TM gap above band 2 of a rectangular photonic crystal of round rods, with plane group pm

Light in the plane of an infinite crystal obeys −∇²E = (2πν)² εE, for the field perpendicular to the plane, where ν is 1 over the vacuum wavelength. The cell is spanned by perpendicular vectors of lengths 1 and 0.8. With centres in fractional coordinates, ε = 9 in a disc of radius 0.16 centred at (1/2, 0.65); ε = 9 in a disc of radius 0.13 centred at (0, 1/2); and ε = 1 elsewhere. Bound max ν₂(k) and min ν₃(k) over the Brillouin zone.

Bounds, including that on |k|, are rounded outwards (lower ones down, upper ones up). So are the percentages that bound gap/midgap, which come from the printed bounds on ν.

Wave vectors are listed in the reciprocal basis, so exp(2πi G·r) is periodic for integers G = (h, j), and |G|² = h² + 1.5625j². The discs fill f = π×0.16²/0.8 ≈ 0.1005 and π×0.13²/0.8 ≈ 0.06637 of the cell. So ε has mean 2.335 and Fourier coefficients 8 × Σ f F S, where F = 2J₁(x)/x at x = 2π|G| × radius, and S is the mean of exp(−2πi G·r) over the centres. These are the first few, with each entry calculated from unrounded values:

G | G² | x | F | S | coefficient
(1, 0) | 1 | 1.01, 0.82 | 0.879, 0.919 | −1, 1 | −0.219
(0, 1) | 1.5625 | 1.26, 1.02 | 0.815, 0.875 | −0.588 + 0.809i, −1 | −0.850 + 0.530i
(1, 1) | 2.5625 | 1.61, 1.31 | 0.709, 0.801 | 0.588 − 0.809i, −1 | −0.090 − 0.462i
(2, 0) | 4 | 2.01, 1.63 | 0.573, 0.702 | 1, 1 | 0.833
(2, 1) | 5.5625 | 2.37, 1.93 | 0.444, 0.603 | −0.588 + 0.809i, −1 | −0.530 + 0.289i
(0, 2) | 6.25 | 2.51, 2.04 | 0.393, 0.562 | −0.309 − 0.951i, 1 | 0.201 − 0.301i
(1, 2) | 7.25 | 2.71, 2.20 | 0.325, 0.506 | 0.309 + 0.951i, 1 | 0.349 + 0.248i

Write [g] for a function's matrix in the kept plane waves. Ritz's method, with [ε], gives upper bounds. By Cauchy–Schwarz, multiplication by a positive g is at least the operator that is [1/g]⁻¹ on those waves and 0 on the rest. Apply that to g = c − ε, with a constant c > 9. The omitted waves then decouple and see ε = c. So replacing [ε] by c − [1/g]⁻¹ gives lower bounds, so long as each omitted wave has |k + G|² ≥ cν².

For example, at k = (1/2, 0) keep the two waves with |k + G|² = 0.25, the next having 1.8125. The better standing wave puts 0.1669 + 0.0274 of its square in the discs, so its Ritz value is ν² ≈ 0.25/(0.1943×9 + 0.8057×1), and ν₁ ≤ 0.313. For ν = 0.279, c ≈ 23.28, and the replacement's larger eigenvalue is c − 1/(0.1943×0.070028 + 0.8057×0.044883) ≈ 3.187, at most |k|²/ν² ≈ 3.212. So ν₁ ≥ 0.279 there.

Symmetry and time reversal leave 1/4 of the zone, a quadrilateral with corners Γ = (0, 0), X = (1/2, 0), Y = (0, 1/2) and S = (1/2, 1/2). There |k| ≤ 0.801, so c = (least omitted |G| − 0.801)²/0.82², rounded down, serves up to ν = 0.82. Where a coarse search puts the edges:

waves | next G² | c | ν₂ at (0, 1/4) | ν₃ at (1/8, 1/2) | time
15 | 6.25 | 4.29 | ≤ 0.495, no lower bound | ≤ 0.614, no lower bound | 4 ms
47 | 18.0625 | 17.6 | [0.470, 0.483] | [0.577, 0.593] | 15 ms
133 | 55.0625 | 65.1 | [0.4803, 0.4820] | [0.5896, 0.5917] | 0.1 s
353 | 140.5625 | 181 | [0.48148, 0.48180] | [0.59101, 0.59141] | 0.9 s

With 353 waves, the symmetry points and corners have:

k | vacuum ν² | ν₂ | ν₃
Γ | 0, 1 (×2) | [0.478, 0.479] | [0.711, 0.713]
X | 1/4 (×2), 29/16 (×4) | [0.324, 0.326] | [0.766, 0.768]
Y | 0.39 (×2), 1.39 (×4) | [0.463, 0.465] | [0.591, 0.592]
S | 0.64 (×4) | [0.424, 0.426] | [0.645, 0.647]

The quadratic form is convex in k. So on a triangle, the top Ritz value in the centre's two lowest states is greatest at a corner, and bounds ν₂ from above. Five triangles give ν₂ ≤ 0.5120:

corners | its ν there
Γ, Y, (1/4, 1/4) | 0.5041, 0.5120, 0.4657
Γ, (1/4, 0), (1/4, 1/4) | 0.5041, 0.4348, 0.4522
(1/4, 0), X, (1/4, 1/4) | 0.4311, 0.3368, 0.4588
(1/4, 1/4), Y, S | 0.4688, 0.5087, 0.4606
(1/4, 1/4), X, S | 0.4563, 0.3424, 0.4800

For ν₃, take the lower-bound form, replace it by its tangent in k at the centre, and add a large penalty, of rank two, on its own two lowest states there. The least eigenvalue is then at most ν₃², and concave in k, so it's least at a corner. Five triangles give ν₃ ≥ 0.5336:

corners | its ν there
Γ, (0, 1/4), (1/4, 1/4) | 0.6950, 0.6634, 0.6628
Γ, X, (1/4, 1/4) | 0.6679, 0.7448, 0.6610
(0, 1/4), Y, (1/4, 1/4) | 0.6617, 0.5377, 0.6511
(1/4, 1/4), Y, S | 0.6445, 0.5336, 0.6012
(1/4, 1/4), X, S | 0.6652, 0.7435, 0.5753

Now bisect the worst cell repeatedly, each half keeping its parent's bound if that is better.

triangles | max ν₂ ≤ | min ν₃ ≥ | gap/midgap ≥ | time
2 + 2 | 0.5427 | 0.5200 | not proved | 0.5 s
5 + 5 | 0.5120 | 0.5336 | 4.1% | 2.0 s
20 + 20 | 0.4859 | 0.5852 | 18.5% | 8.7 s
80 + 80 | 0.4819 | 0.5908 | 20.3% | 37 s
80 + 240 | 0.4819 | 0.5908 | 20.3% | 97 s

So 0.4819 < ν < 0.5908 has no TM mode. Conversely ν₂ ≥ 0.48148 at (0, 1/4) and ν₃ ≤ 0.5913 at (3/32, 1/2), which encloses both edges and limits the ratio to 20.5%. Before rounding, the cutoff's uncertainty in those two levels makes up nearly all of the enclosures' combined width. Those two Ritz states hold 91% and 50% of their electric energy where ε = 9.

TE modes fill this gap: band 2 runs from below 0.443 at X to above 0.744 at Γ.

With 147 waves and other sizes:

radius | max ν₂ | min ν₃
0.145, 0.115 | [0.506, 0.510] | [0.617, 0.620]
0.155, 0.125 | [0.488, 0.491] | [0.598, 0.602]
0.165, 0.135 | [0.471, 0.475] | [0.578, 0.583]
0.175, 0.145 | [0.457, 0.460] | [0.558, 0.562]

Raising ε anywhere lowers every frequency, so 0.51 < ν < 0.558 stays free of TM modes even if each radius errs independently by up to 0.015.